The mixture A₁₀B in a three-dimensional trap, with Gaussian forces

Ten bosons A of mass 1 and one particle B of mass 3 move in ℝ³, each with p²/2m + ½mx² (ħ = ω = 1). A pair at distance r has V = −0.5 exp(−r²/4) for AA and V = −exp(−r²/4) for AB. E is the ground-state energy.

Bounds, including those on the pairs' levels, are rounded outwards (lower ones down, upper ones up). The gap and percentages come from the printed numbers.

The total mass is 10 + 3 = 13. Post's identity makes H − 3/2 a sum of pair terms ½wp² + ½kr² + V, with k = mm′/13 and w = (m + m′)²/(13mm′). Bazley's projection certifies their levels.
pair | number | k | w | √(wk) | first order | level ≥
AA | 45 | 1/13 | 4/13 | 0.15385 | 0.2308 − 0.2722 | −0.0767
AB | 10 | 3/13 | 16/39 | 0.30769 | 0.4615 − 0.6495 | −0.2409
So E ≥ 1.5 − 45 × 0.0767 − 10 × 0.2409 = −4.3605.

The internal kinetic energy of A₁₀ can be reshared, since any normalized mix of pᵢ − P/N, pⱼ − P′/N′ and two species' relative momentum is conjugate to r, with P and P′ their total momenta. A share s from N bosons of total mass M gives like pairs w = 4s/M, and n unlike pairs √w = Σ√(s(N − 1)²/Mn) + √((M + M′)²/13MM′n). A gives 0.79 (was 10/13) to AA and 0.21 (was 3/13) to AB (0.20 s to optimize).
pair | w, rounded down | √(wk) | first order | level ≥
AA | 0.79 × 2/5 ≥ 0.31600 | 0.1559 | 0.2339 − 0.2704 | −0.0716
AB | [√(0.21 × 81/100) + √(13/300)]² ≥ 0.38514 | 0.2981 | 0.4472 − 0.6572 | −0.2627
Now E ≥ 1.5 − 45 × 0.0716 − 10 × 0.2627 = −4.3490.

From above take exp(−½Σar²), with a = 0.125 for AA and 0.353 for AB. A pair has ⟨r²⟩ = (3/2)R and ⟨exp(−r²/4)⟩ = (1 + R/4)^(−3/2), where R is its resistance in a network of conductances a. Modes within A have stiffness 10 × 0.125 + 1 × 0.353 = 1.603. Energies are rounded up.
pair | R | (3/4)a(1/m + 1/m′) | (3/4)kR | ⟨V⟩ | all such pairs
AA | 2/1.603 ≈ 1.24766 | 0.187500 | 0.071981 | −0.332744 | −3.296835
AB | (9/10)/1.603 + 1/3.530 ≈ 0.8447334 | 0.353000 | 0.146204 | −0.750213 | −2.510090
With the centre of mass, E ≤ −4.3069.

So −4.3490 ≤ E ≤ −4.3069. The gap 0.0421 is 0.19% of the trial state's Σ|⟨V⟩| = 22.5, and resharing closed 21% of Post's. Gaussians of the unrounded widths overshoot the reshared levels by totals of 0.0357 for AA and 0.0064 for AB, leaving under 0.0001 for the trial state's extra kinetic energy and rounding. Without the trap this state has internal energy −10.508 or less, so some of the atoms bind by themselves.

Changing only AB gives:
V for AB | A's share to AB | Post | reshared | upper
exp(−r²/4) | 0.022 | 8.312 | 9.340 | 9.552
−0.5 exp(−r²/4) | 0.16 | −0.733 | −0.640 | −0.595
−2 exp(−r²/4) | 0.3 | −12.064 | −11.984 | −11.938